Which of P, Q, G, T1 and T2 are needed: 8 electrons in 6 orbitals of the molecule NC1CSN1 with its N5–H11 bond stretched to 1.20 Å

The molecule C₂H₆N₂S (SMILES NC1CSN1, with its heavy atoms numbered from the left), with its N5–H11 bond stretched from 1.02 to 1.20 Å. Bond lengths in Å: S–N5 1.75. We keep 8 electrons in 6 localized RHF/6-31G* orbitals, and freeze the other 40. Filled in the mean field: 1 = σ(S–N5), 2 = sp(N5), 3 = σ(N5–H11), 4 = p(S). Empty: 5 = σ*(N5–H11), 6 = σ*(S–N5).

H = Σ h_pq E_pq + ½ Σ (pq|rs)(E_pq E_rs − δ_qr E_ps), where E_pq = a_p†a_q + b_p†b_q, and a and b annihilate up and down electrons. Our bounds are for this finite model, defined by these rounded integrals, with h_pq = h_qp, (pq|rs) = (qp|rs) = (rs|pq) and all others zero. Repulsion integrals under 10 were replaced by their mean field. All energies are in millihartree.
h11 = −3919, h22 = −3687, h33 = −3658, h44 = −2541, h55 = −2869, h66 = −3020, h12 = −184, h13 = −167, h14 = −3, h15 = −2, h16 = 470, h23 = −183, h24 = 91, h25 = −20, h26 = 56, h34 = −57, h35 = −585, h36 = 45, h45 = −41, h56 = −11
(11|11) = 659, (11|22) = 490, (11|33) = 435, (11|44) = 373, (11|55) = 417, (11|66) = 546, (22|22) = 742, (22|33) = 496, (22|44) = 252, (22|55) = 488, (22|66) = 453, (33|33) = 684, (33|44) = 233, (33|55) = 630, (33|66) = 396, (44|44) = 472, (44|55) = 224, (44|66) = 378, (55|55) = 636, (55|66) = 383, (66|66) = 510
(12|12) = 32, (13|13) = 22, (14|14) = 17, (15|15) = 17, (16|16) = 143, (23|23) = 32, (25|25) = 33, (26|26) = 31, (35|35) = 174, (36|36) = 19, (46|46) = 20, (56|56) = 17
(11|12) = 29, (11|13) = 25, (11|16) = −79, (11|24) = −14, (11|25) = −18, (11|26) = −32, (11|34) = 11, (11|35) = 114, (11|36) = −27, (22|12) = 31, (22|15) = −16, (22|16) = −154, (22|23) = 30, (22|35) = 148, (22|36) = 14, (22|45) = 11, (22|56) = 31, (33|13) = 27, (33|15) = 24, (33|16) = −125, (33|23) = 28, (33|25) = 35, (33|26) = 17, (33|35) = 48, (33|45) = 16, (44|16) = 71, (44|26) = −19, (44|35) = 28, (44|36) = −17, (44|45) = −13, (55|13) = 16, (55|15) = 17, (55|16) = −124, (55|23) = 19, (55|25) = 28, (55|26) = 10, (55|35) = 15, (55|45) = 18, (66|12) = 18, (66|13) = 14, (66|16) = −53, (66|26) = −21, (66|35) = 107, (66|36) = −17
(12|16) = −13, (12|26) = −26, (13|15) = 16, (13|16) = −14, (13|35) = 13, (13|36) = −17, (13|56) = −15, (14|46) = 17, (15|36) = −13, (15|56) = −16, (16|35) = −62, (23|25) = 27, (23|35) = 13, (25|26) = 10, (36|56) = 15

We want the energy E of the lowest singlet to within 0.5. In which order should the standard conditions be added, and which make others redundant? The variational 2-RDM (two-electron reduced density matrix) lower bound, or bootstrap, is a semidefinite program. Its unknowns are the one- and two-body moments (expectation values), and it minimizes ⟨H⟩ under conditions that the true state meets. The moments that it finds, the minimizer, need not be those of any state. They can be taken real, and averaged over spin rotations. They obey the sum rules ⟨N⟩ = 8, ⟨E_pq N⟩ = 8⟨E_pq⟩ and ⟨S²⟩ = 0, with ⟨b_p†a_q S₊⟩ = 0 since S₊ = Σ a_p†b_p annihilates a singlet. The usual conditions are ⟨O†O⟩ ≥ 0 for every O that removes two electrons (the P condition), adds two (Q) or moves one (G), and each splits into a singlet and a triplet block by the spin of O. We start with Q alone. We leave aside doublet T2, which is by far the largest block. At each step we try several further conditions, and keep the cheapest that meets the target, or else the cheapest that gains at least two thirds as much as the best.

For orbital 1, say, α1 = a1†a1, β1 = b1†b1, α1′ = 1 − α1, n1 = E11, m1 = 2 − n1, S1 is its spin, and z1 and d1 project on zero and double occupation. A configuration lists the number of electrons in each orbital. The upper bound comes from a trial state, here the lowest singlet eigenvector, at −16187.691. Its main configurations, with their weights rounded down, are 222200 96.8%, 220220 1.4%, 022202 1.0%, 121211 0.33%, 202202 0.06%, 202220 0.05%. Numbers are computed in floating point unless they are called proved. Proved bounds are rounded outwards. Unproved energies and gains can be off by 1 in their last digit, as we round them so that they add up. Working uses the printed numbers, an expectation value given without working uses the unrounded moments, and a 0 may be a small number rounded.

Step 1. Q alone gives −16583.643, which leaves a gap of 395.952. We show a few of the moments, rounded, in units of 10⁻³. We mostly pick ones that differ a lot from the trial state's, or that a test below depends on.
moment | meaning | trial state | minimizer
d5 | σ*(N5–H11) doubly occupied | 16 | −935
d6 | σ*(S–N5) doubly occupied | 12 | −949
m3n5 | holes in σ(N5–H11) times electrons in σ*(N5–H11) | 62 | 110
n5n6 | electrons in σ*(N5–H11) times electrons in σ*(S–N5) | 5 | 1967
S5·S6 | spin correlation of σ*(N5–H11) and σ*(S–N5) | −2 | −1434
E53 | an electron from σ(N5–H11) to σ*(N5–H11) | −8 | 214
E61E53 | electrons from σ(S–N5) to σ*(S–N5) and from σ(N5–H11) to σ*(N5–H11) | 105 | 678
Against the trial state, the minimizer changes the terms of H that move no electrons by −310.28. Among the others, it saves most on moving two electrons from σ(S–N5) and σ(N5–H11) to σ*(N5–H11) and σ*(S–N5) (−71.33), then an electron from σ(N5–H11) to σ*(N5–H11) (−45.23), then an electron from σ(S–N5) to σ*(S–N5) (−23.79).
With K = n5 + n6 electrons excited, ⟨K(K − 1)⟩/⟨K⟩ would be 1 for double excitations alone. It is 1.03 in the trial state and 1.44 in the minimizer, whose excitations come in larger bunches.

To find the numbered tests, we scan thousands of simple inequalities at the minimizer, and pick a few that it breaks, favouring short ones with a large estimated gain.

(1) X = α5 + β5 − α3′ takes integer values, so X(X − 1) ≥ 0.
⟨½X(X − 1)⟩ = ⟨α3′ − α3′α5 − α3′β5 + α5β5⟩ = 28 − 27 − 27 + (−935) = −961, which is impossible. The trial state gives 1.

(2) This tests a diagonal element of P on σ*(S–N5), with u = a6b6.
⟨u†u⟩ = ⟨α6β6⟩ = −949, which is impossible. The trial state gives 12.1.

Erdahl's T1 condition is ⟨O†O + OO†⟩ ≥ 0 for any sum O of products of three annihilators. The three-body terms cancel. T2 is like T1, but for products of a creator followed by two annihilators. Doublet or quartet limits O to that spin.
A condition's cost is its number of Lagrange multipliers: one for an equation or inequality, and r(r + 1)/2 for each spin block with r rows, which makes 2034 for P, Q and G. Its least eigenvalue is that of its matrix at the current minimizer, in the moments' units, with a row for each distinct product of operators. Its gain is the rise in the bound when we add it and solve again.
condition | cost | least eigenvalue | gain
singlet P | 231 | −968 | 334.235
triplet P | 120 | 0.01 | 0.000
singlet G | 666 | −1968 | 389.112
triplet G | 666 | −984 | 335.539
doublet T1 | 2485 | −984 | 384.403
quartet T1 | 210 | 0 | 0.000
quartet T2 | 4095 | −984 | 388.863
We keep singlet P, and the gap falls to 61.717.

Step 2.
moment | meaning | trial state | minimizer
z1 | σ(S–N5) empty | 10 | 37
m1n5 | holes in σ(S–N5) times electrons in σ*(N5–H11) | 5 | 140
m3n6 | holes in σ(N5–H11) times electrons in σ*(S–N5) | 5 | 142
E61² | a pair from σ(S–N5) to σ*(S–N5) | −201 | −380
E61E53 | electrons from σ(S–N5) to σ*(S–N5) and from σ(N5–H11) to σ*(N5–H11) | 105 | 707
⟨K(K − 1)⟩/⟨K⟩ is 2.95, against 1.03 in the trial state.

(3) This tests the amplitude for moving two electrons from σ(S–N5) and σ(N5–H11) to σ*(N5–H11) and σ*(S–N5) with the T2 operators u = b1†a1b6, v = a5†a1a3 and w = b5†a1b3, writing (u,v) for ⟨u†v + vu†⟩.
(u,u) = ⟨α1β1′β6 + α1′β1β6′⟩ = ⟨α1′ − α1′β1′ − α1′β6 + β1′β6⟩ = 35 − 37 − 35 + 35 = −2, which is already impossible
(v,v) = ⟨α1α3α5′ + α1′α3′α5⟩ = ⟨1 − α1′ − α3′ − α5 + α1′α3′ + α1′α5 + α3′α5⟩ = 1000 − 35 − 35 − 36 + 34 + 35 + 35 = 998
(w,w) = ⟨α1β3β5′ + α1′β3′β5⟩ = ⟨1 − α1′ − β3′ − β5 + α1′β3′ + α1′β5 + β3′β5⟩ = 1000 − 35 − 35 − 36 + 31 + 35 + 35 = 995
(u,v) = ⟨a5†b6†b1a3⟩ = 172
(u,w) = ⟨−b5†b6†b3b1⟩ = 182
(v,w) = ⟨a3†b5†b3a5⟩ = 0
For O = 8u − v − w, (O,O) = 64(−2) + 998 + 995 − 16(172) − 16(182) + 2(0) = −3799, which is impossible. The trial state gives 1317.

(4) This tests the amplitude for moving a pair from σ(S–N5) to σ*(S–N5) with the G operators u = a1†a6, v = b5†b3 and w = b6†b1.
⟨u†u⟩ = ⟨α1′α6⟩ = 35
⟨v†v⟩ = ⟨β3β5′⟩ = ⟨1 − β3′ − β5 + β3′β5⟩ = 1000 − 35 − 36 + 35 = 964
⟨w†w⟩ = ⟨β1β6′⟩ = ⟨1 − β1′ − β6 + β1′β6⟩ = 1000 − 35 − 38 + 35 = 962
⟨u†v⟩ = ⟨a6†b5†b3a1⟩ = 172
⟨u†w⟩ = ⟨a6†b6†b1a1⟩ = −190
⟨v†w⟩ = ⟨−b3†b6†b5b1⟩ = 0
For O = 7u − v + w, ⟨O†O⟩ = 49(35) + 964 + 962 − 14(172) + 14(−190) − 2(0) = −1427, which is impossible. The trial state gives 697.

condition | cost | least eigenvalue | gain
triplet P | 120 | 0.24 | 0.000
singlet G | 666 | −224 | 57.289
triplet G | 666 | −8.7 | 1.470
doublet T1 | 2485 | −94 | 50.168
quartet T1 | 210 | 0 | 0.000
quartet T2 | 4095 | −95 | 55.087
The last addition has cut the gain of triplet G from 335.539 to 1.470. We keep singlet G, and the gap falls to 4.428.

Step 3. The unit is now 10⁻⁴.
moment | meaning | trial state | minimizer
z1 | σ(S–N5) empty | 103 | 131
m3n6 | holes in σ(N5–H11) times electrons in σ*(S–N5) | 51 | 376
n5n6 | electrons in σ*(N5–H11) times electrons in σ*(S–N5) | 46 | 374
E61² | a pair from σ(S–N5) to σ*(S–N5) | −2009 | −2264
E51E63 | electrons from σ(S–N5) to σ*(N5–H11) and from σ(N5–H11) to σ*(S–N5) | −95 | 1157
⟨K(K − 1)⟩/⟨K⟩ is 2.04, against 1.03 in the trial state.

(5) This tests the amplitude for moving two electrons from σ(S–N5) and σ(N5–H11) to σ*(N5–H11) and σ*(S–N5) with the T2 operators u = b1†a1b5, v = b1†b3a6 and w = a6†a1a3.
(u,u) = ⟨α1β1′β5 + α1′β1β5′⟩ = ⟨α1′ − α1′β1′ − α1′β5 + β1′β5⟩ = 143 − 131 − 103 + 74 = −17, which is already impossible
(v,v) = ⟨β1′β3α6 + β1β3′α6′⟩ = ⟨β3′ − β1′β3′ + β1′α6 − β3′α6⟩ = 175 − 70 + 128 − 108 = 125
(w,w) = ⟨α1α3α6′ + α1′α3′α6⟩ = ⟨1 − α1′ − α3′ − α6 + α1′α3′ + α1′α6 + α3′α6⟩ = 10000 − 143 − 175 − 163 + 70 + 142 + 80 = 9811
(u,v) = ⟨−a6†b3†b5a1⟩ = 45
(u,w) = ⟨a6†b5†b1a3⟩ = 547
(v,w) = 0
For O = 20u − 5v − w, (O,O) = 400(−17) + 25(125) + 9811 − 200(45) − 40(547) + 10(0) = −24744, which is impossible. The trial state gives 7484.

(6) This tests the amplitude for moving a pair from σ(S–N5) to σ*(S–N5) with the G operators u = b1†a6, v = b6†a1 and w = b5†a3.
⟨u†u⟩ = ⟨β1′α6⟩ = 128
⟨v†v⟩ = ⟨α1β6′⟩ = ⟨1 − α1′ − β6 + α1′β6⟩ = 10000 − 143 − 163 + 128 = 9822
⟨w†w⟩ = ⟨α3β5′⟩ = ⟨1 − α3′ − β5 + α3′β5⟩ = 10000 − 175 − 185 + 159 = 9799
⟨u†v⟩ = ⟨−a6†b6†b1a1⟩ = 1132
⟨u†w⟩ = ⟨−a6†b5†b1a3⟩ = −547
⟨v†w⟩ = ⟨−a3†b6†b5a1⟩ = −27
For O = 19u − 2v + w, ⟨O†O⟩ = 361(128) + 4(9822) + 9799 − 76(1132) + 38(−547) − 4(−27) = −11415, which is impossible. The trial state gives 6122.

condition | cost | least eigenvalue | gain
triplet P | 120 | 6.4 | 0.000
triplet G | 666 | −143 | 2.488
doublet T1 | 2485 | −114 | 3.167
quartet T1 | 210 | 0.16 | 0.000
quartet T2 | 4095 | −143 | 4.167
The last addition has raised the gain of triplet G from 1.470 to 2.488. We keep quartet T2, and the gap falls to 0.261.

That meets the target. Have later blocks made earlier ones redundant? We try without each, as long as one of P, Q and G stays whole to keep the moments bounded.
without | cost saved | gap
singlet P | 231 | 0.471
singlet G | 666 | 6.630
quartet T2 | 4095 | 4.428
We drop singlet P, the most costly that the target can spare.

without | cost saved | gap
singlet G | 666 | 7.089
quartet T2 | 4095 | 6.840
The target needs each of these.

T2′ extends T2 by letting each of its two squares add its own single annihilators, on any of the same orbitals, to O.
We are left with singlet Q, triplet Q, singlet G and quartet T2, which cost 5112 and leave 0.471. For comparison, P, Q and G leave 1.940, and all nine blocks leave 0.203. Adding all of T2′ to those, at a cost of 30201, would leave 0.036.

For the conditions that we kept, the Lagrange multipliers write H as a constant plus terms with nonnegative expectation values (a sum-of-squares certificate, too long to print). Rounding them and the trial state, checking in exact arithmetic and rounding the result outwards proves −16188.162 ≤ E ≤ −16187.690.
Evaluating the certificate in the trial state shows where the remaining gap is, rounded so as to add up: 0.054 in singlet Q, 0.008 in triplet Q, 0.153 in singlet G and 0.256 in quartet T2.